Combining N-representability conditions on a budget: 12 electrons in 8 orbitals of thiozone with its S2–S3 bond stretched to 2.20 Å

Thiozone (S₃, SMILES S=S=S, with its heavy atoms numbered from the left), with its S2–S3 bond stretched from 1.93 to 2.20 Å. It lies in the xy plane. Bond lengths in Å: S1–S2 1.93. We keep 12 electrons in 8 localized RHF/cc-pVDZ orbitals, and freeze the other 36. Filled in the mean field: 1 = s(S3), 2 = s(S1), 3 = πz(S1–S2), 4 = σ(S2–S3), 5 = p(S3), 6 = pz(S3). Empty: 7 = πz*(S1–S2–S3), 8 = σ*(S2–S3).

H = Σ h_pq E_pq + ½ Σ (pq|rs)(E_pq E_rs − δ_qr E_ps), where E_pq = a_p†a_q + b_p†b_q, and a and b annihilate up and down electrons. Our bounds are for this finite model, defined by these rounded integrals, with h_pq = h_qp, (pq|rs) = (qp|rs) = (rs|pq) and all others zero. Repulsion integrals under 8 were replaced by their mean field. All energies are in millihartree.
h11 = −4164, h22 = −3306, h33 = −3221, h44 = −4134, h55 = −3682, h66 = −3583, h77 = −3194, h88 = −3578, h12 = −4, h14 = −236, h15 = −16, h18 = 217, h24 = −3, h25 = 8, h28 = 41, h36 = −121, h37 = 142, h45 = −1, h48 = 168, h67 = −203
(11|11) = 537, (11|22) = 133, (11|33) = 172, (11|44) = 329, (11|55) = 465, (11|66) = 403, (11|77) = 242, (11|88) = 393, (22|22) = 556, (22|33) = 345, (22|44) = 194, (22|55) = 143, (22|66) = 177, (22|77) = 307, (22|88) = 180, (33|33) = 378, (33|44) = 298, (33|55) = 183, (33|66) = 218, (33|77) = 327, (33|88) = 249, (44|44) = 530, (44|55) = 333, (44|66) = 337, (44|77) = 309, (44|88) = 413, (55|55) = 459, (55|66) = 364, (55|77) = 236, (55|88) = 362, (66|66) = 369, (66|77) = 263, (66|88) = 342, (77|77) = 316, (77|88) = 279, (88|88) = 398
(14|14) = 23, (15|15) = 98, (16|16) = 74, (17|17) = 24, (18|18) = 65, (23|23) = 41, (26|26) = 9, (27|27) = 43, (34|34) = 13, (36|36) = 23, (37|37) = 92, (45|45) = 15, (46|46) = 22, (47|47) = 11, (48|48) = 98, (56|56) = 20, (58|58) = 20, (67|67) = 75, (68|68) = 17, (78|78) = 11
(11|18) = 26, (11|28) = −9, (11|36) = 14, (11|37) = −30, (11|48) = −101, (11|67) = 120, (22|15) = 8, (22|18) = −16, (22|28) = 13, (22|36) = −53, (22|37) = 110, (22|48) = 29, (22|67) = −80, (33|18) = −29, (33|48) = 63, (33|67) = −71, (44|14) = 36, (44|18) = −64, (44|28) = −9, (44|36) = 46, (44|37) = −77, (44|48) = 42, (55|14) = 16, (55|18) = −12, (55|28) = −9, (55|36) = 16, (55|37) = −29, (55|48) = −78, (55|67) = 90, (66|14) = 17, (66|18) = −20, (66|36) = 17, (66|37) = −29, (66|48) = −48, (66|67) = 73, (77|18) = −24, (77|37) = −11, (77|48) = 34, (77|67) = −32, (88|14) = 19, (88|18) = −25, (88|36) = 28, (88|37) = −53, (88|48) = −21, (88|67) = 42
(14|18) = −36, (14|48) = −11, (15|45) = 13, (15|58) = −13, (16|17) = 42, (16|46) = 14, (16|68) = −12, (17|46) = 8, (18|36) = −8, (18|37) = 9, (18|67) = 9, (23|26) = −19, (23|27) = 41, (26|27) = −20, (34|46) = 12, (34|47) = −10, (34|78) = −9, (36|37) = −44, (36|48) = 13, (37|48) = −26, (37|67) = −9, (45|58) = −14, (46|68) = −9, (46|78) = −13, (47|68) = −8, (48|67) = −59, (56|57) = 10

What is the best lower bound on the energy E of the lowest singlet that we can find, if the conditions that we add to P, Q and G may cost 6000 in all? The variational 2-RDM (two-electron reduced density matrix) lower bound, or bootstrap, is a semidefinite program. Its unknowns are the one- and two-body moments (expectation values), and it minimizes ⟨H⟩ under conditions that the true state meets. The moments that it finds, the minimizer, need not be those of any state. They can be taken real, and averaged over spin rotations and the changes of orbitals' signs that leave H unchanged. We start with the sum rules ⟨N⟩ = 12, ⟨E_pq N⟩ = 12⟨E_pq⟩ and ⟨S²⟩ = 0, and with ⟨O†O⟩ ≥ 0 for every O that removes two electrons (the P condition), adds two (Q) or moves one (G).

For orbital 1, say, α1 = a1†a1, β1 = b1†b1, α1′ = 1 − α1, n1 = E11, m1 = 2 − n1, S1 is its spin, and z1, s1 and d1 project on zero, single and double occupation. A configuration lists the number of electrons in each orbital. The upper bound comes from a trial state, here the lowest singlet eigenvector, at −25727.492. Its main configurations, with their weights rounded down, are 22222200 78.2%, 22222020 6.3%, 22122120 4.0%, 22222110 3.3%, 22022220 2.6%, 22212111 1.9%. Numbers are computed in floating point unless they are called proved. Proved bounds are rounded outwards. Unproved energies and gains can be off by 1 in their last digit, as we round them so that they add up. Working uses the printed numbers, an expectation value given without working uses the unrounded moments, and a 0 may be a small number rounded.

P, Q and G give −25730.694, which leaves a gap of 3.202. We show a few of the moments, rounded, in units of 10⁻⁵. We mostly pick ones that differ a lot from the trial state's, or that a test below depends on.
moment | meaning | trial state | minimizer
z1 | s(S3) empty | 157 | 223
z5 | p(S3) empty | 91 | 170
m4n8 | holes in σ(S2–S3) times electrons in σ*(S2–S3) | 6539 | 7594
m6n7 | holes in pz(S3) times electrons in πz*(S1–S2–S3) | 42547 | 43477
S6·S8 | spin correlation of pz(S3) and σ*(S2–S3) | 417 | 734
S7·S8 | spin correlation of πz*(S1–S2–S3) and σ*(S2–S3) | −536 | −1026
E76 | an electron from pz(S3) to πz*(S1–S2–S3) | −17858 | −17523
Against the trial state, the minimizer changes the terms of H that move no electrons by +4.74. Among the others, it saves most on moving an electron from pz(S3) to πz*(S1–S2–S3) (−2.02), then a pair from σ(S2–S3) to σ*(S2–S3) (−1.96), then a pair from πz(S1–S2) to πz*(S1–S2–S3) (−1.54).

Erdahl's T1 condition is ⟨O†O + OO†⟩ ≥ 0 for any sum O of products of three annihilators. The three-body terms cancel. T2 is like T1, but for products of a creator followed by two annihilators. The negative eigenvalues of the whole T1 matrix, over spin orbitals, add up to −4613 in those units, with most weight on products of the orbitals 677 (17%), 377 (14%), 488 (9%) and 367 (7%). Those of T2 add up to −44045, led by 7†68 (3%), 7†48 (3%), 3†67 (3%) and 6†48 (3%).

To find the numbered tests, we scan thousands of simple inequalities at the minimizer, and pick a few that it breaks, favouring short ones with a large estimated gain.

(1) An odd number of electrons in πz(S1–S2) and pz(S3) leaves a net spin. With Y = m3 + m6 − 2 n7 + 1 and T = S3 + S6, Y + 2Tz is odd, so its square is at least 1, and averaging over rotations gives 3Y² + 4T² ≥ 3.
⟨Y²⟩ = ⟨1 + 3 m3 + 3 m6 + 2 z3 + 2 z6 + 8 d7 + 2 m3m6 − 4 m3n7 − 4 m6n7⟩ = 100000 + 3(10667) + 3(24682) + 2(3084) + 2(7481) + 8(14142) + 2(4570) − 4(20684) − 4(43477) = 92809
⟨T²⟩ = ⟨¾ s3 + ¾ s6 + 2 S3·S6⟩ = ¾(4499) + ¾(9721) + 2(−3073) = 4519
⟨3Y² + 4T² − 3⟩ = 3(92809) + 4(4519) − 300000 = −3497, which is impossible. The trial state gives 3442.

(2) W = 2 S5·S7 + S2·S5 vanishes unless p(S3) has an unpaired electron. If only orbital 7 has one too, W ≥ −3/2, and if only 2 has, W ≥ −¾. If both have, W is ¾ in the quartet and −¾ ± ½√3 in the doublets. So, rounding down, W ≥ −(13/8) s5.
⟨(13/8) s5 + 2 S5·S7 + S2·S5⟩ = (13/8)(17) + 2(−75) + 1 ≈ −121, which is impossible. The trial state gives 0.1.

(3) An odd number of electrons in σ(S2–S3) and σ*(S2–S3) leaves a net spin. With Y = m4 − n8 + 1 and T = 2 S1 + S4 + S8, Y + 2Tz is odd, so 3Y² + 4T² ≥ 3.
⟨Y²⟩ = ⟨1 + 3 m4 − n8 + 2 z4 + 2 d8 − 2 m4n8⟩ = 100000 + 3(5443) − 6870 + 2(943) + 2(1445) − 2(7594) = 99047
⟨T²⟩ = ⟨3 s1 + ¾ s4 + ¾ s8 + 4 S1·S4 + 4 S1·S8 + 2 S4·S8⟩ = 3(365) + ¾(3557) + ¾(3981) + 4(−32) + 4(−276) + 2(−2452) = 612.5
⟨3Y² + 4T² − 3⟩ = 3(99047) + 4(612.5) − 300000 = −409, which is impossible. The trial state gives 1761.

(4) This tests the amplitude for moving an electron from s(S3) to σ(S2–S3) with the T2 operators u = b1†a1a8 and v = b1†a4a8, writing (u,v) for ⟨u†v + vu†⟩.
(u,u) = ⟨α1β1′α8 + α1′β1α8′⟩ = ⟨½ m1 − z1 + ⅔ S1·S8⟩ = ½(811) − 223 + ⅔(−276) = −1.5, which is already impossible
(v,v) = ⟨β1′α4α8 + β1α4′α8′⟩ = ⟨½ m4 − ¼ m1m4 + ¼ m1n8 − ¼ m4n8 + ⅓ S1·S4 + ⅓ S1·S8 + ⅓ S4·S8⟩ = ½(5443) − ¼(154) + ¼(1238) − ¼(7594) + ⅓(−32) + ⅓(−276) + ⅓(−2452) = 174
(u,v) = ⟨−a4†a1 + a4†a1β1′ + a4†a1α8⟩ = ⟨−½ E41 + ½ E41m1 + ⅙ E41n8 − ⅙ E81E48⟩ = −½(1518) + ½(163) + ⅙(1943) − ⅙(−2595) ≈ 79
For O = 3u − v, (O,O) = 9(−1.5) + 174 − 6(79) = −313.5, which is impossible. The trial state gives 201.

T2′ extends T2 by letting each of its two squares add its own single annihilators, on any of the same orbitals, to O. Braces limit O to some orbitals. Three sets in braces give the orbitals for each of O's three factors. Doublet or quartet limits O to that spin. We can ask that a few orbitals have a positive reduced density matrix, with only the electron numbers and spins that the other orbitals can complete. Its higher moments are new unknowns, shared with any other condition on those orbitals.
A condition's cost is its number of Lagrange multipliers: one for an equation or inequality, and r(r + 1)/2 for each spin block with r rows, which makes 6304 for P, Q and G. Its least eigenvalue is that of its matrix at the current minimizer, in the moments' units, with a row for each distinct product of operators. Its gain is the rise in the bound when we add it and solve again. A density matrix has a row for each allowed state. Higher moments are chosen to make the least eigenvalue as large as possible, even where kept conditions share them.
These are the candidates, each tried on its own. Some come from the tests. The others are of types drawn at random, with any orbitals picked from many choices for a large estimated gain, at this minimizer or at the one with another candidate added.
condition | cost | least eigenvalue | gain
(a) density matrix of {3,6,7} | 91 | −32 | 0.238
(b) density matrix of {2,5,7} | 91 | −4.8 | 0.023
(c) density matrix of {3,6,7,8} | 507 | −33 | 0.600
(d) T2′ on {3,6,7} | 606 | −236 | 0.119
(e) density matrices of {3,4,6,7} and {3,5,6,7} | 1014 | −17 | 0.661
(f) quartet T2 on {1,4,6,7,8} | 1275 | −312 | 0.691
(g) T2 on {1,4,7,8} | 2380 | −240 | 0.221
(h) T2 on {1,3,4,6,7,8}†{7,8}{1,4,6} | 3294 | −280 | 0.604

Do the gains add? We try some pairs.
conditions | cost | sum of their gains | gain together
(a) and (b) | 182 | 0.261 | 0.257
(a) and (c) | 598 | 0.838 | 0.600
(a) and (d) | 697 | 0.357 | 0.238
(a) and (e) | 1105 | 0.899 | 0.661
(a) and (h) | 3385 | 0.842 | 0.732
(b) and (g) | 2471 | 0.244 | 0.243
(b) and (h) | 3385 | 0.627 | 0.641
(c) and (f) | 1782 | 1.291 | 1.236
(c) and (g) | 2887 | 0.821 | 0.747
(d) and (f) | 1881 | 0.810 | 0.822
(d) and (g) | 2986 | 0.340 | 0.263
(e) and (g) | 3394 | 0.882 | 0.871
Of these pairs, (a) and (c) overlap most, by 0.238. (b) and (h) help each other most, by 0.014.

These are all the combinations that fit the budget and leave no room for another candidate.
conditions | cost | sum of their gains | gain together
(a), (b), (c), (d), (e), (f) and (g) | 5964 | 2.553 | 1.330
(a), (b), (c), (d), (e) and (h) | 5603 | 2.245 | 1.102
(a), (b), (c), (d), (f) and (h) | 5864 | 2.275 | 1.264
(a), (b), (e), (f) and (h) | 5765 | 2.217 | 1.277
(a), (b), (g) and (h) | 5856 | 1.086 | 0.766
We keep (a), (b), (c), (d), (e), (f) and (g). Adding up the separate gains would have made the same choice.

The gap is now 1.872. What is still wrong with the minimizer? The unit is now 10⁻⁴.
moment | meaning | trial state | minimizer
m4 | holes in σ(S2–S3) | 506 | 543
n8 | electrons in σ*(S2–S3) | 600 | 660
S3·S6 | spin correlation of πz(S1–S2) and pz(S3) | −338 | −318
E84 | an electron from σ(S2–S3) to σ*(S2–S3) | −1391 | −1413
E84² | a pair from σ(S2–S3) to σ*(S2–S3) | −1661 | −1777
Against the trial state, the minimizer changes the terms of H that move no electrons by +3.96. Among the others, it saves most on moving an electron from σ(S2–S3) to σ*(S2–S3) (−1.23), then a pair from σ(S2–S3) to σ*(S2–S3) (−1.14), then two electrons from σ(S2–S3) and pz(S3) to πz*(S1–S2–S3) and σ*(S2–S3) (−1.00).

The negative eigenvalues of T1 add up to −125, led by 488 (21%), 377 (11%), 388 (8%) and 678 (6%). Those of T2 add up to −1610, led by 6†67 (4%), 4†48 (3%), 7†68 (3%) and 7†78 (3%).

Leaving out each addition in turn would lose 0.000, 0.002, 0.069, 0.000, 0.079, 0.337 and 0.000. So T2 on {1,4,7,8}, for one, could now be dropped. For comparison, P, Q and G would leave 2.435 with all of T1 at a cost of 15792, or 0.198 with all of T2′ at a cost of 164856.

For the conditions that we kept, the Lagrange multipliers write H as a constant plus terms with nonnegative expectation values (a sum-of-squares certificate, too long to print). Rounding them and the trial state, checking in exact arithmetic and rounding the result outwards proves −25729.364 ≤ E ≤ −25727.491.
Evaluating the certificate in the trial state shows where the remaining gap is, rounded so as to add up: 0.028 in P, 0.553 in Q, 0.841 in G, 0.001 in the density matrix of {2,5,7}, 0.081 in the density matrix of {3,6,7,8}, 0.087 in the density matrices of {3,4,6,7} and {3,5,6,7} and 0.281 in quartet T2 on {1,4,6,7,8}. The other conditions have under 0.001 each.